Bottom of the lowest band, from local energies, in a hexagonal lattice with plane group p3m1

A particle in the infinite continuum has H = −∇² + V, where

V = −0.5 C₁ + 0.6 C₂ − 0.4 C₃
C₁ = cos x + cos y + cos(x − y)
C₂ = sin x − sin y − sin(x − y)
C₃ = cos(2x − y) + cos(x − 2y) + cos(x + y)

The coordinates are the phases bᵢ·r of the cell's reciprocal basis, so ∇² = ∂x² + ∂x∂y + ∂y², with energies in units of ħ²b₁²/2m. Reciprocal vectors G = (h, j) have integer entries, and |G|² = h² + hj + j². Bound the least energy E₀, which is measured from V's mean.

Bounds are rounded outwards (lower ones down, upper ones up). Percentages come from the printed numbers.

Term by term V ≥ −(0.5×3 + 0.6×3 + 0.4×3) = −4.5, and subdividing the cell proves V ≥ v = −2.71. To improve on E₀ ≥ −2.71, write H = (∇ + ∇S)†·(∇ + ∇S) + ε, with S real and periodic. Here ε = V + ∇²S − |∇S|² is the local energy of exp(−S). The first term is nonnegative and annihilates exp(−S), so min ε ≤ E₀ ≤ max ε (Barta).

Build S from C₁, C₂ and C₃. Each symmetrized wave C below has −∇²C = tC, so its coefficient in ∇Cᵢ·∇Cⱼ is that in CᵢCⱼ times (tᵢ + tⱼ − t)/2.

wave | t | size at most
C₁ | 1 | 3
C₂ | 1 | 3
C₃ | 3 | 3
C₄ = cos 2x + cos 2y + cos(2x − 2y) | 4 | 3
C₅ = sin 2x − sin 2y − sin(2x − 2y) | 4 | 3
C₆ = cos(3x − 2y) + cos(3x − y) + cos(2x − 3y) + cos(2x + y) + cos(x − 3y) + cos(x + 2y) | 7 | 6
C₇ = sin(3x − 2y) − sin(3x − y) + sin(2x − 3y) − sin(2x + y) − sin(x − 3y) + sin(x + 2y) | 7 | 6
C₈ = cos 3x + cos 3y + cos(3x − 3y) | 9 | 3
C₉ = cos(4x − 2y) + cos(2x − 4y) + cos(2x + 2y) | 12 | 3

C₁² = 3/2 + C₁ + C₃ + (1/2) C₄, so |∇C₁|² = 3/2 + (1/2) C₁ − (1/2) C₃ − (1/2) C₄
C₁C₂ = −C₂ + (1/2) C₅, so ∇C₁·∇C₂ = −(1/2) C₂ − (1/2) C₅
C₁C₃ = C₁ + C₄ + (1/2) C₆, so ∇C₁·∇C₃ = (3/2) C₁ − (3/4) C₆
C₂² = 3/2 − C₁ + C₃ − (1/2) C₄, so |∇C₂|² = 3/2 − (1/2) C₁ − (1/2) C₃ + (1/2) C₄
C₂C₃ = C₂ − C₅ − (1/2) C₇, so ∇C₂·∇C₃ = (3/2) C₂ + (3/4) C₇
C₃² = 3/2 + C₃ + C₈ + (1/2) C₉, so |∇C₃|² = 9/2 + (3/2) C₃ − (3/2) C₈ − (3/2) C₉

For S = s₁C₁ + s₂C₂ + s₃C₃, ε has mean −1.5 s₁² − 1.5 s₂² − 4.5 s₃², and its terms include C₁ times −0.5 − s₁ − 0.5 s₁² − 3 s₁s₃ + 0.5 s₂², C₂ times 0.6 − s₂ + s₁s₂ − 3 s₂s₃ and C₃ times −0.4 − 3 s₃ + 0.5 s₁² + 0.5 s₂² − 1.5 s₃².

The coefficients −0.5, 0.6 and −2/15 would make ∇²S cancel V. Tuned for a term-by-term estimate, S = −0.43 C₁ + 0.42 C₂ gives
ε = −0.54195 − 0.07425 C₁ − 0.0006 C₂ − 0.21935 C₃ + 0.00425 C₄ − 0.1806 C₅.
The waves add up to at most 1.4372 in size, so E₀ ≥ −1.980.

Tuned for the true minimum, S = −0.29 C₁ + 0.12 C₂ − 0.12 C₃ gives
ε = −0.21255 − 0.34925 C₁ + 0.4884 C₂ − 0.01235 C₃ + 0.03485 C₄ − 0.0348 C₅ + 0.0522 C₆ + 0.0216 C₇ + 0.0216 C₈ + 0.0216 C₉.
Subdivision proves −1.091 ≤ ε ≤ 1.45 everywhere.

Since min ε is concave in S, it can be maximized numerically, and then proved by subdivision. The listed waves join S in order of their terms' sizes in the last ε above. The shortfall is measured from the upper end of −0.82240 ≤ E₀ ≤ −0.82239, which Ritz's method and a Schur complement give in 511 fully symmetric functions (the ground state is positive, so it has that symmetry).

waves in S | rounded coefficients of C₁, C₂, C₃ | E₀ ≥ | relative shortfall | time
C₁, C₂ and C₃ | −0.29, 0.13, −0.11 | −1.084 | 32% | 24 ms
+ C₆, C₇ | −0.37, 0.21, −0.12 | −0.922 | 12% | 44 ms
+ C₄, C₅, C₈, C₉ | −0.51, 0.39, −0.052 | −0.871 | 5.9% | 89 ms
+ 9 more from the previous row's ε | −0.56, 0.34, −0.069 | −0.8318 | 1.1% | 0.5 s
+ 18 more from the previous row's ε | −0.57, 0.33, −0.077 | −0.8265 | 0.50% | 2.5 s

Add one wave to C₁, C₂ and C₃ and optimize again. C₄ with a rounded coefficient of 0.024 gives E₀ ≥ −1.021 (removing 24% of the shortfall), C₅ with −0.035 gives −0.936 (57%), C₆ with 0.010 gives −0.954 (50%), C₇ with 0.013 gives −1.049 (13%), C₈ with 0.010 gives −1.021 (24%) and C₉ with 0.0054 gives −1.050 (13%).

Second-order perturbation theory gives −0.5²×(3/2)/1 − 0.6²×(3/2)/1 − 0.4²×(3/2)/3 ≈ −0.9950, which is provably too low, by about 21% of |E₀|.